Two-photon Rabi model with a Kerr term: which of two sectors lies lower

A doublet (σz = ±1, σ₊ = σ₋† = |↑⟩⟨↓|) couples to an untruncated oscillator a. In units of a's quantum,
H = a†a + 1.5σz + 0.05a†²a² + 0.3(a² + a†²)(σ₊ + σ₋).
E₁ is the lowest energy among the states that H connects to |0,↓⟩ (no quanta), and E₂ the same for |1,↓⟩. Enclose E₂ − E₁.

Bounds, which may include a small safety margin, are rounded outwards (lower ones down, upper ones up), and pivots are rounded down. Gaps come from the printed numbers.

First sector. a²σ₊ annihilates |0,↓⟩, and a†²σ₊ and a†²σ₋ alternately generate |0,↓⟩, |2,↑⟩, |4,↓⟩, |6,↑⟩, |8,↓⟩, …. In this chain d(n) = ⟨n|H|n⟩ and β(n) = ⟨n−1|H|n⟩², counting sites from 0.
|4j,↓⟩: d(2j) = 4j − 1.5 + 0.05(4j)(4j−1) = 0.8j² + 3.8j − 1.5, β(2j) = 0.09(4j)(4j−1).
|4j+2,↑⟩: d(2j+1) = (4j+2) + 1.5 + 0.05(4j+2)(4j+1) = 0.8j² + 4.6j + 3.6, β(2j+1) = 0.09(4j+2)(4j+1).
Thus d = −1.5, 3.6, 3.1, 9, 9.3, 16, 17.1, 24.6, … and β = 0, 0.18, 1.08, 2.7, 5.04, 8.1, 11.88, 16.38, ….

Second sector. a²σ₊ annihilates |1,↓⟩, and a†²σ₊ and a†²σ₋ alternately generate |1,↓⟩, |3,↑⟩, |5,↓⟩, |7,↑⟩, |9,↓⟩, ….
|4j+1,↓⟩: d(2j) = (4j+1) − 1.5 + 0.05(4j+1)(4j) = 0.8j² + 4.2j − 0.5, β(2j) = 0.09(4j+1)(4j).
|4j+3,↑⟩: d(2j+1) = (4j+3) + 1.5 + 0.05(4j+3)(4j+2) = 0.8j² + 5j + 4.8, β(2j+1) = 0.09(4j+3)(4j+2).
Thus d = −0.5, 4.8, 4.5, 10.6, 11.1, 18, 19.3, 27, … and β = 0, 0.54, 1.8, 3.78, 6.48, 9.9, 14.04, 18.9, ….

In the first sector, ψ = (50, −4, 1) has Σψ² = 2517 and Σdψ² = −3750 + 57.6 + 3.1 = −3689.3, and the links subtract 2(200√0.18 + 4√1.08) ≥ 178, so ⟨H⟩ ≤ (−3689.3 − 178)/2517 ≤ −1.536. For any weight q > 0, a link can lower the energy by at most qψ(n)² + (β/q)ψ(n−1)², by a completed square. So H ≥ diag R, with R(n) = d(n) − q(n) − β(n+1)/q(n+1) and q(0) = 0. In the second sector, q(2j) = 0.9(4j+1) and q(2j+1) = 1.25(4j+3) give, for n ≥ 1,
R(2j) = 0.8j² + 4.2j − 0.5 − 0.9(4j+1) − 0.072(4j+2) = 0.8j² + 0.312j − 1.544,
R(2j+1) = 0.8j² + 5j + 4.8 − 1.25(4j+3) − 0.1(4j+4) = 0.8j² − 0.4j + 0.65.
Beyond site 3, R(n) ≥ R(4) = 2.28 ≥ x = −0.609, so there the pivots of H − x, eliminated inwards by p(n) = d(n) − x − β(n+1)/p(n+1), are at least q(n). From q(4) = 8.1, rounding down:
p(3): 11.209 − 6.48/8.1 → 10.409
p(2): 5.109 − 3.78/10.409 → 4.745
p(1): 5.409 − 1.8/4.745 → 5.029
p(0): 0.109 − 0.54/5.029 → 0.001
All are positive, so E₂ ≥ −0.609 > −1.536 ≥ E₁.

Conversely, for E₂, ψ = (20, −3, 1) has Σψ² = 410 and Σdψ² = −200 + 43.2 + 4.5 = −152.3, and the links subtract 2(60√0.54 + 3√1.8) ≥ 96.23, so ⟨H⟩ ≤ (−152.3 − 96.23)/410 ≤ −0.606. For E₁, q(2j) = 4j and q(2j+1) = 4j+2 give
R(2j) = 0.8j² + 3.8j − 1.5 − 4j − 0.09(4j+1) = 0.8j² − 0.56j − 1.59,
R(2j+1) = 0.8j² + 4.6j + 3.6 − (4j+2) − 0.09(4j+3) = 0.8j² + 0.24j + 1.33.
Beyond site 3, R(n) ≥ R(4) = 0.49 ≥ x = −1.538, and from q(4) = 8:
p(3): 10.538 − 5.04/8 → 9.908
p(2): 4.638 − 2.7/9.908 → 4.365
p(1): 5.138 − 1.08/4.365 → 4.89
p(0): 0.038 − 0.18/4.89 → 0.001
Hence 0.927 ≤ E₂ − E₁ ≤ −0.606 + 1.538 = 0.932.

With more digits, and the two gaps' sum relative to the splitting of about 0.929:
last site kept | E₁ | E₂ | both gaps/splitting | decided | time
1 | [−1.5370, −1.5350] | [−0.6079, −0.5999] | 0.011 | yes | 5 ms
2 | [−1.53690, −1.53670] | [−0.60752, −0.60683] | 9.6e-4 | yes | 10 ms
3 | [−1.5368148, −1.5368078] | [−0.607399, −0.607355] | 5.5e-5 | yes | 7 ms
So 0.929408 ≤ E₂ − E₁ ≤ 0.929460 from the last row, against 1 without the coupling. The last row's upper states have ⟨a†a⟩ ≈ 0.0167 and ⟨σz⟩ ≈ −0.985, against ⟨a†a⟩ ≈ 1.05 and ⟨σz⟩ ≈ −0.958 (uncertified).

With the couplings scaled by λ:
λ | E₂ − E₁
0.25 | [0.995, 0.996]
0.5 | [0.983, 0.984]
0.75 | [0.961, 0.962]
1 | [0.929, 0.930]
1.25 | [0.885, 0.886]
1.5 | [0.826, 0.827]
2 | [0.634, 0.635]